A spin-5 Bose gas with collision energies 8, 0, 2, 5, 6, 5: bounds for all particle numbers

N bosons of spin f = 5 share one spatial mode, so each has 11 states. With n_F the number of pairs of total spin F = 0, 2, 4, 6, 8, 10,
H = 8 n₀ + 2 n₄ + 5 n₆ + 6 n₈ + 5 n₁₀.
Bound the ground-state energy E_N for every N, and the energy per pair e = lim 2E_N/N².

Bounds are rounded outwards (lower ones down, upper ones up), and the certificate's constant down. Gaps and percentages come from the printed numbers, and pair fractions are rounded to sum to 1.

The energy per pair is linear in the fractions x_F of pairs with each F, and any condensate bounds it from above. In one Zeeman state the x_F are squared Clebsch–Gordan coefficients, and the energies are about 5 for |5⟩, 5.474 for |4⟩, 5.253 for |3⟩, 4.470 for |2⟩, 3.892 for |1⟩ and 4.493 for |0⟩. The lowest has x = (0, 25/143, 20/143, 28/187, 504/2717, 1470/4199). Among all superpositions of two Zeeman states, the following have the two lowest interior minima. The state √p |5⟩ + √(1 − p) |−4⟩ has at most 5 p² + (104/19) (1 − p)² + 3.8587 p(1 − p), which is at most 3.575 at p = 0.536. The state √p |5⟩ + √(1 − p) |−5⟩ has at most 5 p² + 5 (1 − p)² + 4.3394 p(1 − p), which is at most 3.585 at p = 1/2. Varying all 11 amplitudes gives e ≤ 3.542, with x ≈ (0.0386, 0.2007, 0.1978, 0.0582, 0.0230, 0.4817).

For k = 1, …, 10, the rank-k multipole's square, N + 2 Σ R_k(F) n_F with the 6j symbol R_k(F) = 11{5 5 F; 5 5 k}, isn't negative. So G_k = Σ R_k(F) x_F ≥ −1/(N − 1), which tends to 0. Minimizing over the x_F under such conditions bounds e from below. Start from e ≥ 0 at x₂ = 1, and each time impose the violated one that gains most. Bounds come from the unrounded minima.
1. G₁ = (−30 x₀ − 27 x₂ − 20 x₄ − 9 x₆ + 6 x₈ + 25 x₁₀)/30 is −0.9 there. Imposing G₁ ≥ 0 gives e ≥ 2.596, at x₂ = 25/52 and x₁₀ = 27/52. In its place, G₈ (which was −0.45) would give 1.487, G₆ (which was −0.38) would give 1.425 and G₃ (which was −0.45) would give 1.209.
2. G₈ = (41990 x₀ − 18734 x₂ + 6460 x₄ + 14611 x₆ + 2001 x₈ + 25 x₁₀)/41990 is −0.214 there. Imposing G₈ ≥ 0 gives e ≥ 3.122, at x₂ ≈ 0.1374, x₄ ≈ 0.3968 and x₁₀ ≈ 0.4658. In its place, G₆ (which was −0.17) would give 3.077 and G₃ (which was −0.046) would give 2.690.
3. G₄ = (234 x₀ + 36 x₂ − 107 x₄ + 36 x₆ + 36 x₈ + 36 x₁₀)/234 is −0.0886 there. Imposing G₄ ≥ 0 gives e ≥ 3.287, at x₀ ≈ 0.035, x₂ ≈ 0.183, x₄ ≈ 0.301 and x₁₀ ≈ 0.481. In its place, G₇ (which was −0.091) would give 3.271.
4. G₇ = (−6630 x₀ + 3366 x₂ − 2720 x₄ + 2439 x₆ + 1089 x₈ + 25 x₁₀)/6630 is −0.064 there. Imposing G₇ ≥ 0 gives e ≥ 3.314, at x₀ ≈ 0.013, x₂ ≈ 0.183, x₄ ≈ 0.269, x₆ ≈ 0.078 and x₁₀ ≈ 0.457.
5. G₆ = (13260 x₀ − 5066 x₂ + 2040 x₄ − 1271 x₆ + 4614 x₈ + 225 x₁₀)/13260 is −0.015 there. Imposing G₆ ≥ 0 gives e ≥ 3.381, at x₀ ≈ 0.012, x₂ ≈ 0.177, x₄ ≈ 0.269, x₆ ≈ 0.067, x₈ ≈ 0.038 and x₁₀ ≈ 0.437.
All 10 now hold. As Σ x_F = 1,
8 x₀ + 2 x₄ + 5 x₆ + 6 x₈ + 5 x₁₀ ≥ 3.3804 + 1.685 G₁ + 3.96 G₈ + 0.8306 G₄ + 2.808 G₇ + 4.322 G₆,
so for every N, 3.3804 N(N − 1) − 13.6056 N ≤ 2E_N ≤ 3.542 N(N − 1). This certificate is rounded. The unrounded one, which isn't printed, proves the stronger 3.381.

Unrounded, the best condensate has, for k ≤ 8, G₁ ≈ 0.037, G₂ ≈ 0.46, G₃ ≈ 0.10, G₄ ≈ 0.066, G₅ ≈ 0.056, G₆ ≈ 0.0029, G₇ ≈ 0.0092, G₈ ≈ 0.0011. With its energy rounded up to 3.542, the excess of 0.1616 over 3.3804 comes from the certificate's terms (multiplier times value in the unrounded state), led by 1.685·0.0374 for G₁ (39%), 0.8306·0.0656 for G₄ (34%), 2.808·0.00916 for G₇ (16%), 4.322·0.00292 for G₆ (8%) and 3.96·0.00111 for G₈ (3%).

Any q of the bosons have at least the q-particle ground energy, so that energy per pair also bounds e. It can be taken for the plain H, or after subtracting the best multiples of the G_k.
q | levels | e ≥, plain | e ≥, with G_k | gap | time
2 | 6 | 0.000 | 3.381 | 17% | <1 ms
3 | 18 | 2.141 | 3.381 | 17% | 80 ms
4 | 55 | 2.390 | 3.381 | 17% | 0.2 s
6 | 338 | 2.865 | 3.381 | 17% | 0.3 s
Gaps are shares of 149/33 − 3.542, the gain over the mean pair energy. So 3.381 ≤ e ≤ 3.542, with the lower bound from the unrounded certificate. With the energy capped at that upper bound, the linear program proves that the optimal condensate has x₀ ≤ 0.080 and a spin per boson, √(30 G₁), of at most 1.70.

At finite N, the bounds on E_N are:
N | ≥ (same certificate) | ≥ (linear program at this N) | ≤ (diagonalization) | ≤ (condensate)
5 | −0.3 | 19.4 | 27.7 | 35.5
6 | 9.8 | 32.7 | 43.0 | 53.2
8 | 40.2 | 68.5 | 85.8 | 99.2
9 | 60.4 | 91.2 | 113.3 | 127.6
12 | 141.4 | 177.8 | 213.9 | 233.8